Handy–Bessis bounds for the well exp(4x) − 4 exp(2x) − 8 exp(x) + exp(−2x)

A particle on the whole line has H = p² + V, with V = exp(4x) − 4 exp(2x) − 8 exp(x) + exp(−2x) and ħ = 2m = 1. Bound the lowest level, E₀.

Bounds, including derived ones, are rounded outwards (lower ones down, upper ones up). Widths and widening factors come from the printed numbers.

In z = eˣ the potential is z⁴ − 4z² − 8z + z⁻², and a prime is d/dx = z d/dz. The lowest state has no node, so μₜ = ∫zᵗψ dx are the moments of a positive measure. For a test function h, (H − E)h = R with
  R = −h″ + (z⁴ − 4z² − 8z + z⁻² − E)h.
At E = E₀, ∫Rψ dx = 0. Taking h = zᵗ for any integer t gives
  μₜ₊₄ − 4μₜ₊₂ − 8μₜ₊₁ − [t² + E]μₜ + μₜ₋₂ = 0
With μ₀ = 1, in terms of E, μ₁, μ₋₁, μ₂, μ₋₂ and μ₃,
  μ₄ = E + 8μ₁ + 4μ₂ − μ₋₂
  μ₋₃ = 8 + 4μ₁ + μ₋₁ + Eμ₋₁ − μ₃
  μ₅ = μ₁ + Eμ₁ − μ₋₁ + 8μ₂ + 4μ₃
  μ₋₄ = 4 + 8μ₋₁ − μ₂ + 4μ₋₂ + Eμ₋₂

Their Hankel matrix must be positive, also when weighted by z. Where that fails, some h has R > 0, which the integral above forbids at E₀. At E = −14,
  h = 40z² − 330z + 850 − 670z⁻¹ + 200z⁻² + z⁻⁴
  h″ = 160z² − 330z − 670z⁻¹ + 800z⁻² + 16z⁻⁴
  R = 40z⁶ − 330z⁵ + 690z⁴ + 330z³ − 160z² − 8410z + 16501 − 10640z⁻¹ + 2846z⁻² − 678z⁻³ + 198z⁻⁴ + z⁻⁶
R is positive for z > 0, with minimum 7.3 at z ≈ 1.80. As h > 0 too, the local energy E + R/h exceeds E, and E₀ > −14 (Barta).
At E = −4,
  h = 30z³ − 500z² + 2860z − 6400 + 5150z⁻¹ − 1900z⁻² + 350z⁻³ − 30z⁻⁴ + z⁻⁵
  h″ = 270z³ − 2000z² + 2860z + 5150z⁻¹ − 7600z⁻² + 3150z⁻³ − 480z⁻⁴ + 25z⁻⁵
  R = 30z⁷ − 500z⁶ + 2740z⁵ − 4640z⁴ − 2440z³ + 820z² + 39560z − 59730 + 32111z⁻¹ − 9080z⁻² + 3636z⁻³ − 1548z⁻⁴ + 329z⁻⁵ − 30z⁻⁶ + z⁻⁷
R is positive for z > 0, with minimum 24 at z ≈ 0.687. Here h changes sign at z ≈ 0.463 and 2.96. Kept only where h < 0, so that hR < 0, the test function is a trial state of energy below E, so E₀ < −4.
The table has the best bounds found as more moments are used, each with an exactly checked h. Diagonalization guides the search for E. The interval's width is relative to the first excitation energy, E₁ − E₀ ≈ 9.44.

moments | matrix size | E₀ | width | seconds
z⁻³ to z³ | 4 | ≥ −17.6 | — | 0.03
z⁻⁴ to z⁴ | 5 | ≥ −16.3 | — | 0.03
z⁻⁵ to z⁵ | 6 | ≥ −16.1 | — | 0.04
z⁻⁶ to z⁶ | 7 | [−12.6, 13.5] | 2.8 | 0.07
z⁻⁷ to z⁷ | 8 | [−12.1, −5.9] | 0.66 | 0.06
z⁻⁸ to z⁸ | 9 | [−11.9, −9.3] | 0.28 | 0.06
z⁻¹⁰ to z¹⁰ | 11 | [−10.51, −9.90] | 0.065 | 0.09
z⁻¹² to z¹² | 13 | [−10.247, −10.14] | 0.011 | 0.1
z⁻¹⁴ to z¹⁴ | 15 | [−10.240, −10.217] | 0.0024 | 0.2
z⁻¹⁶ to z¹⁶ | 17 | [−10.2255, −10.2228] | 2.9×10⁻⁴ | 0.3

With moments from z⁻¹⁰ to z¹⁰: leaving out the matrix weighted by z widens the interval to [−10.56, −9.90], by a factor of 1.08.

Let E* be the lowest level for V = exp(4x) − 4 exp(2x) − 4 exp(x) + exp(−2x). With test functions h,
  R = −h″ + (z⁴ − 4z² − 4z + z⁻² − E)h
  μₜ₊₄ − 4μₜ₊₂ − 4μₜ₊₁ − [t² + E]μₜ + μₜ₋₂ = 0
  μ₄ = E + 4μ₁ + 4μ₂ − μ₋₂
  μ₋₃ = 4 + 4μ₁ + μ₋₁ + Eμ₋₁ − μ₃
  μ₅ = μ₁ + Eμ₁ − μ₋₁ + 4μ₂ + 4μ₃
At E = −7,
  h = 30z² − 240z + 601 − 470z⁻¹ + 160z⁻² − 20z⁻³ + z⁻⁴
  h″ = 120z² − 240z − 470z⁻¹ + 640z⁻² − 180z⁻³ + 16z⁻⁴
  R = 30z⁶ − 240z⁵ + 481z⁴ + 370z³ − 1194z² − 1984z + 5478 − 3620z⁻¹ + 1157z⁻² − 434z⁻³ + 151z⁻⁴ − 20z⁻⁵ + z⁻⁶
R is positive for z > 0, with minimum 4.4 at z ≈ 1.66. Also h > 0, so E* > −7.
Moments from z⁻¹⁶ to z¹⁶ put E* in [−4.4980, −4.4967], and E* − E₀ in [5.7248, 5.7288].